Temple and Schur bounds for Cr₄ as a butterfly

All 4 sites are Cr³⁺ (s = 3/2). H = Σ J Sᵢ·Sⱼ over 5 bonds (model values, cm⁻¹):
J = 7 on 1–2
J = 5 on 1–3
J = 4 on 1–4, 2–3, 2–4
Bound E(S), the lowest energy of total spin S, and find the ground state's spin.

Bounds are rounded outwards (lower ones down, upper ones up), and the terms of Schur's sum are rounded up. Errors and differences come from the printed numbers.

With S(…) summing spins, H is H₀ = 7 S₁·S₂ + 4 S(1,2)·S(3,4) plus V = S₁·S₃. If S(1,2) and S(3,4) have spins a and b, H₀ has Kambe's levels ε = 1.5 a(a+1) − 2 b(b+1) + 2 S(S+1) − 26.25. Also S₁·S₃ ≥ −(3/2)×(3/2 + 1) = −3.75.

By Weyl, a sector's nth level is at least its nth ε − 3.75; ρ is this bound for n = 2. Its first Kambe state has ⟨H⟩ = η ≥ E, where each bond of V adds J × projection factors × the dot product of the groups it joins. V's squared elements w to other states follow from 6j symbols, and only nonzero ones are listed. Temple gives E ≥ η − Σw/(ρ − η) if η < ρ. The Schur complement gives E ≥ L if L < ρ and Σ w/(ε − 3.75 − L) ≤ η − L.

S = 1, 9 multiplets: (a, b) = (2, 3) at ε = −37.25, (1, 2) at −31.25, (3, 3) at −28.25, (0, 1) at −26.25, …
  η = −37.25 + 1×(1/2)×(1/2)×(−8) = −39.25, and ρ = −35.
  To (1, 2) at −31.25: w = 63/50 = 1.26
  To (3, 3) at −28.25: w = 1/4 = 0.25
  To (2, 2) at −25.25: w = 7/40 = 0.175
  To (3, 2) at −16.25: w = 1/400 = 0.0025
  Temple: E ≥ −39.25 − 1.6875/4.25 ≥ −39.648.
  Schur: L = −39.576 works, as 1.26/4.576 + 0.25/7.576 + 0.175/10.576 + 0.0025/19.576 ≤ 0.2754 + 0.033 + 0.0166 + 0.0002 = 0.3252 ≤ 0.326.

S = 2, 11 multiplets: (a, b) = (1, 3) at ε = −35.25, (2, 3) at −29.25, (0, 2) at −26.25, (1, 2) at −23.25, …
  η = −35.25 + 1×(1/2)×(1/2)×(−4) = −36.25, and ρ = −33.
  To (2, 3) at −29.25: w = 6/5 = 1.2
  To (0, 2) at −26.25: w = 21/16 = 1.3125
  To (1, 2) at −23.25: w = 7/40 = 0.175
  To (2, 2) at −17.25: w = 3/50 = 0.06
  Temple: E ≥ −36.25 − 2.7475/3.25 ≥ −37.096.
  Schur: L = −36.783 works, as 1.2/3.783 + 1.3125/6.783 + 0.175/9.783 + 0.06/15.783 ≤ 0.3173 + 0.1935 + 0.0179 + 0.0039 = 0.5326 ≤ 0.533.

Diagonalization certifies −39.459277 ≤ E(1) ≤ −39.459276. Errors from that upper end, relative to η − E ≈ −39.25 + 39.459276 = 0.209276, with Schur and Ritz keeping the lowest Kambe states exactly:
  Weyl: ≥ −41 (736%)
  Temple: ≥ −39.648 (90%)
  1 state: ≥ −39.576 (56%), ≤ −39.25 (100%)
  2 states: ≥ −39.4685 (4.4%), ≤ −39.419 (19%)
  3 states: ≥ −39.4623 (1.4%), ≤ −39.448 (5.4%)
  5 states: ≥ −39.45945 (0.083%), ≤ −39.45838 (0.43%)
  8 states: ≥ −39.459310 (0.016%), ≤ −39.45891 (0.17%)
Second-order perturbation theory, −39.25 − 1.26/6 − 0.25/9 − 0.175/12 − 0.0025/21 ≈ −39.502, is too low by 20% of η − E.

For other spins Weyl gives E(0) ≥ −36 from (3, 3), E(3) ≥ −30 from (0, 3), E(4) ≥ −11 from (1, 3), and no less for the rest. So S = 1 is lowest, by between −36.783 + 39.459276 = 2.676276 and −36.25 + 39.459277 = 3.209277 cm⁻¹.